The transverse-field Ising model on a triangulated polyhedron with 10 vertices, at Γ = 1

With Pauli matrices on 10 sites, H = C − Γ Σ Xᵢ and C = Σ J ZᵢZⱼ over 24 bonds:
J = −1 on the path 1–2–…–10, 1–3, 1–4, 2–4, 2–9, 3–5, 3–6, 3–9, 4–8, 4–9, 5–8, 6–8, 6–9, 6–10, 7–10, 8–10
Bound the lowest energy E₀.

Bounds are rounded outwards (lower ones down, upper ones up), and the values g(b) are rounded down before they are summed. Errors come from the printed bounds.

C is least, −24, in 2 configurations, such as all up. So −24 − 10×1 = −34 ≤ E₀ ≤ −24. Give each site half of its bonds' energy, of size at most ½Σ|J|. Xᵢ anticommutes with that, so E₀ ≥ −2×√(1² + 1.5²) − 3×√(1² + 2²) − 5×√(1² + 3²) ≥ −26.126.

No off-diagonal element is positive, so E₀ ≥ min Hψ/ψ over configurations, for any ψ > 0 (Barta). Take ψ = r^(C/2) with r = 0.676. If flipping site i raises C by 2bᵢ, then Hψ/ψ = Σ g(bᵢ) with g(b) = −b/2 − 0.676ᵇ, which is at least −3.096 at b = 6, −2.209 at 4, −1.809 at 3, −1.457 at 2, −1.176 at 1, −1 at 0, −0.98 at −1, −1.189 at −2, −1.738 at −3, −2.789 at −4, −7.479 at −6. The worst configuration at each value of C:
C | configurations | down spins of the worst | Hψ/ψ
−24 | 2 | {} | 5g(6) + 3g(4) + 2g(3) ≥ −25.725
−18 | 4 | {1} | 3g(6) + 4g(4) + g(3) + g(2) + g(−3) ≥ −23.128
−16 | 6 | {2} | 2g(6) + 5g(4) + g(3) + g(1) + g(−4) ≥ −23.011
−14 | 4 | {1,2} | 2g(6) + 3g(4) + g(3) + 2g(2) + g(−1) + g(−2) ≥ −19.711
−12 | 12 | {3} | g(6) + 4g(4) + g(3) + 2g(2) + g(1) + g(−6) ≥ −25.31
−10 | 32 | {1,5} | g(6) + 3g(4) + g(3) + 3g(2) + g(−3) + g(−4) ≥ −20.43
−8 | 30 | {1,3…9} | 5g(4) + g(2) + 2g(1) + 2g(−4) ≥ −20.432
−6 | 56 | {1,9} | 3g(4) + g(3) + 3g(2) + g(0) + g(−3) + g(−6) ≥ −23.024
−4 | 88 | {2,6} | 2g(4) + 4g(2) + 2g(1) + g(−4) + g(−6) ≥ −22.866
−2 | 116 | {1,2,6} | g(4) + 4g(2) + g(1) + g(0) + g(−1) + g(−2) + g(−6) ≥ −19.861
0 | 186 | {4,6} | 5g(2) + 2g(1) + g(0) + 2g(−6) ≥ −25.595
2 | 196 | {1,5,9} | g(3) + 3g(2) + 3g(0) + g(−3) + g(−4) + g(−6) ≥ −21.186
4 | 156 | {2,4,6} | 2g(2) + g(1) + 3g(0) + g(−1) + g(−2) + g(−4) + g(−6) ≥ −19.527
6 | 104 | {2,3,4,6,7,8} | g(1) + 5g(0) + g(−2) + g(−3) + 2g(−4) ≥ −14.681
8 | 32 | {1,5,7,9} | 6g(0) + 2g(−3) + g(−4) + g(−6) ≥ −19.744
So Barta's bound is E₀ ≥ −25.725.

The eigenvector certifies −25.12321 ≤ E₀ ≤ −25.12320. It has mean X ≈ 0.22, and weight ≈ 0.87 on the 2 minima of C. Optimized Barta and Rayleigh bounds, with sizes counted after symmetry, and errors from that upper end relative to the 1.1232 that it gains below −24:
  log ψ ∝ C (1 parameter): −25.715 (53%) and −24.924 (18%)
  a weight per bond (8 parameters): −25.292 (15%) and −24.968 (14%)
  + ZᵢZⱼ at distance 2 (16 parameters): −25.201 (6.9%) and −25.080 (3.8%)
  + all ZᵢZⱼ (18 parameters): −25.187 (5.7%) and −25.083 (3.6%)
  + any function of each bᵢ (31 parameters, 0.3 s): −25.1265 (0.29%) and −25.12243 (0.069%)
Minimizing ⟨H⟩ subject only to ⟨O†O⟩ ≥ 0 needs no enumeration. It gives −25.265 (13%; 59 moments) with O spanned by 1 and single Paulis, −25.265 (13%; 159 moments) with bond ZZ too and −25.1254 (0.20%; 1121 moments, 2 s) with all bond strings.

The two simple lower bounds at other fields, each retuned:
Γ | anticommutation ≥ | r | Barta ≥ | E₀ ≤
0.25 | −24.15 | 0.53 | −24.17 | −24.07
3 | −38.74 | 0.8304 | −36.64 | −34.30
10 | −103.02 | 0.9481 | −101.62 | −100.69